OH⁸⁺ at a bond length of 2, 4fσ state: a lower bound for an excited state, by cutting at its nodes

An electron moves around two fixed nuclei on the z axis: A, of charge 8, at z = −1, and B, of charge 1, at z = 1. Its distances are a from A and b from B. In atomic units, without the constant Coulomb energy between A and B,
  H = −∇²/2 + V, with V = −8/a − 1/b.
Use the prolate spheroidal coordinates λ = (a + b)/2 and μ = (a − b)/2, and let p = λ² − μ², so that λ ≥ 1, −1 ≤ μ ≤ 1 and V = 7μ/p − 9λ/p. The eigenfunctions with angular momentum 0 about the axis can be taken to be a function of λ times a function of μ. E is the energy of the one with no nodes in λ and three nodes in μ, named here by its united-atom limit. Numerically, E ≈ −2.92941 (computed). The task is to prove E ≥ −2.94 without a basis set.

On functions of λ and μ, 2p(H + 2.94) acts as the sum of
  L = −(λ² − 1)∂²/∂λ² − 2λ∂/∂λ + 5.88λ² − 18λ and
  M = −(1 − μ²)∂²/∂μ² + 2μ∂/∂μ + 14μ − 5.88μ².
Let F be L's eigenvalue with no nodes, and G be M's with three nodes. If −2.94 is replaced by a higher energy, F + G falls, because p > 0, and it vanishes at E. So the claim is that F + G ≥ 0. Numerically F ≈ −11.0785 and G ≈ 11.1131, so the two lower bounds can afford to lose 0.0346 between them.

To bound an eigenvalue with n nodes, cut the range at any n points. Vanishing there is n conditions, so by the min–max principle the eigenvalue is at least the lowest of the pieces' own lowest eigenvalues, for functions that vanish at the cuts. Nothing is lost if the cuts are at the true nodes. By Barta's inequality, a piece's lowest eigenvalue is at least the infimum of w = Lφ/φ, or Mφ/φ, for any smooth φ that is positive inside it. Take φ to be exp(−S) times a factor that vanishes at the cuts, with separate coefficients in S on each piece. Each round works on one variable, and first tries moving its cuts, if any are free to move. If there are none, or that wins back too little of the loss, it adds a term instead. The terms to try are drawn at random from a short list, with some constants sized from the computed mean of λ. They are judged by the total over the pieces, since moving the cuts can share out a gain. Optimized values are only computed. The losses come from the printed numbers, as does the final percentage, which is rounded up.

λ needs no cut.
On λ ≥ 1, with φ = exp(−αλ),
  w = −α²(λ² − 1) + (2α − 18)λ + 5.88λ².
The best choice is α ≈ 0.982, for which inf w ≈ −12.11.

First cut μ at the nodes of the united atom's spherical harmonic, μ = −0.77, 0 and 0.77.
On −1 ≤ μ ≤ −0.77, with φ = (−0.77 − μ) exp(−αμ),
  w = −α²(1 − μ²) + (14 − 2α)μ − 5.88μ² − 2α(1 − μ²)/(−0.77 − μ) − 2μ/(−0.77 − μ).
The best choice is α ≈ 1.89, for which inf w ≈ −7.4.
On −0.77 ≤ μ ≤ 0, with φ = −μ(0.77 + μ) exp(−αμ),
  w = −α²(1 − μ²) + (14 − 2α)μ − 5.88μ² + (−2 + 1.54μ + 6μ²)/(μ(0.77 + μ)) − 2α(1 − μ²)(−0.77 − 2μ)/(μ(0.77 + μ)).
The best choice is α ≈ 1.29, for which inf w ≈ 4.2.
On 0 ≤ μ ≤ 0.77, with φ = μ(0.77 − μ) exp(−αμ),
  w = −α²(1 − μ²) + (14 − 2α)μ − 5.88μ² − (−2 − 1.54μ + 6μ²)/(μ(0.77 − μ)) + 2α(1 − μ²)(0.77 − 2μ)/(μ(0.77 − μ)).
The best choice is α ≈ −0.593, for which inf w ≈ 16.0.
On 0.77 ≤ μ ≤ 1, with φ = (μ − 0.77) exp(−αμ),
  w = −α²(1 − μ²) + (14 − 2α)μ − 5.88μ² + 2α(1 − μ²)/(μ − 0.77) + 2μ/(μ − 0.77).
The best choice is α ≈ −1.46, for which inf w ≈ 19.5.

Round 1. The bounds lose 1.0 on F and 19 on G, so work on G. The lowest piece is −1 ≤ μ ≤ −0.77. A piece's level rises as it shrinks, so adjust the cuts numerically, towards equal bounds. Rounded, the new cuts are at μ = −0.907, −0.489 and 0.314, and inf w on the pieces is 10.68, 10.71, 10.71 and 10.70.

Round 2. The bounds lose 1.0 on F and 0.43 on G, so work on F. The best S is about λ, for which w is −10.1, −11.6, −12.0, −1.7 and 68.4 at λ = 1, 1.3, 1.8, 3.1 and 5.7. Try another term in S:
  term | inf w
  λ² | not tried, as it would send w to −∞ for large λ
  1/(1 + λ) | −11.1031
  ln(1 + λ) | −11.3077
Keep 1/(1 + λ), so that S = αλ + β/(1 + λ).

Round 3. The bounds lose 0.025 on F and 0.43 on G, so work on G. An attempt to move the cuts gains little. The piece whose bound is furthest below its own computed level is −0.489 ≤ μ ≤ 0.314, where the best S is about 0.62μ, for which w is 48.45, 12.01, 10.76, 12.16 and 18.38 at μ = −0.45, −0.27, −0.09, 0.09 and 0.25. Try another term in S:
  term | inf w on each piece
  ln(1 + μ²) | 10.80, 10.95, 11.40, 10.82
  1/(2 − μ) | 10.90, 11.00, 11.17, 10.73
  ln(2 + μ) | 10.89, 10.91, 11.65, 10.76
  μ² | 10.90, 10.96, 11.42, 10.75
  μ⁶ | 10.88, 10.83, 10.76, 10.72
Keep ln(2 + μ), which has the highest total, so that S = αμ + β ln(2 + μ).

Round 4. The bounds lose 0.025 on F and 0.35 on G, so work on G. The lowest piece is 0.314 ≤ μ ≤ 1. A piece's level rises as it shrinks, so adjust the cuts numerically, towards equal bounds. Rounded, the new cuts are at μ = −0.9071, −0.4897 and 0.336, and inf w on the pieces is 10.925, 10.946, 10.936 and 10.937.

Round 5. The bounds lose 0.025 on F and 0.19 on G, so work on G. An attempt to move the cuts gains little. The piece whose bound is furthest below its own computed level is −0.4897 ≤ μ ≤ 0.336, where the best S is about 2.159μ − 3.1 ln(2 + μ), for which w is 29.32, 11.16, 11.16, 11.72 and 12.05 at μ = −0.45, −0.27, −0.08, 0.1 and 0.27. Try another term in S:
  term | inf w on each piece
  1/(2 − μ) | 10.946, 11.050, 11.396, 10.991
  μ² | 10.946, 11.046, 11.447, 11.002
  μ⁶ | 10.946, 11.039, 10.967, 10.988
  ln(1 + μ²) | 10.947, 11.055, 11.460, 11.004
Keep ln(1 + μ²), which has the highest total, so that S = αμ + β ln(2 + μ) + γ ln(1 + μ²).

Round 6. The bounds lose 0.025 on F and 0.17 on G, so work on G. The lowest piece is −1 ≤ μ ≤ −0.9071. A piece's level rises as it shrinks, so adjust the cuts numerically, towards equal bounds. Rounded, the new cuts are at μ = −0.90754, −0.49127 and 0.34681, and inf w on the pieces is 11.0926, 11.0930, 11.0923 and 11.0926.

Round 7. The bounds lose 0.025 on F and 0.021 on G, so work on F. The best S is about 1.9385λ + 5.72/(1 + λ), for which w is −11.103, −11.092, −11.103, −9.948 and 6.998 at λ = 1, 1.3, 1.8, 3.1 and 5.7. Try another term in S:
  term | inf w
  ln(λ) | −11.0969
  1/λ | −11.0933
  ln(2 + λ) | −11.0856
  1/(2 + λ) | −11.0879
  ln(1 + λ) | −11.0862
Keep ln(2 + λ), so that S = αλ + β/(1 + λ) + γ ln(2 + λ).

The bounds are now about −11.0856 and 11.0923, whose sum is safely positive. So it is enough to prove F ≥ −11.09 and G ≥ 11.09. On each piece, try subsets of the terms, and keep the fewest that leave room for rounding. Round their coefficients one at a time, optimizing the rest again. With these rounded coefficients, each piece's inequality is one for a polynomial on an interval, and is proved by Bernstein subdivision:
  λ ≥ 1: φ = exp(−S) with S = 2.257λ + 4.8/(1 + λ) − 1.6 ln(2 + λ) gives w ≥ −11.09
  −1 ≤ μ ≤ −0.90754: φ = (−0.90754 − μ) exp(−S) with S = 32.92μ − 4.25 ln(2 + μ) + 24 ln(1 + μ²) gives w ≥ 11.09
  −0.90754 ≤ μ ≤ −0.49127: φ = (0.90754 + μ)(−0.49127 − μ) exp(−S) with S = 4.0908μ − 0.439 ln(2 + μ) + 0.95 ln(1 + μ²) gives w ≥ 11.09
  −0.49127 ≤ μ ≤ 0.34681: φ = (0.34681 − μ)(0.49127 + μ) exp(−S) with S = 6.3365μ − 11.47 ln(2 + μ) − 1.05 ln(1 + μ²) gives w ≥ 11.09
  0.34681 ≤ μ ≤ 1: φ = (μ − 0.34681) exp(−S) with S = −0.625μ − 0.78 ln(2 + μ) + 0.93 ln(1 + μ²) gives w ≥ 11.09
Hence F + G ≥ 0, and E ≥ −2.94, which is within 0.37% of the computed E.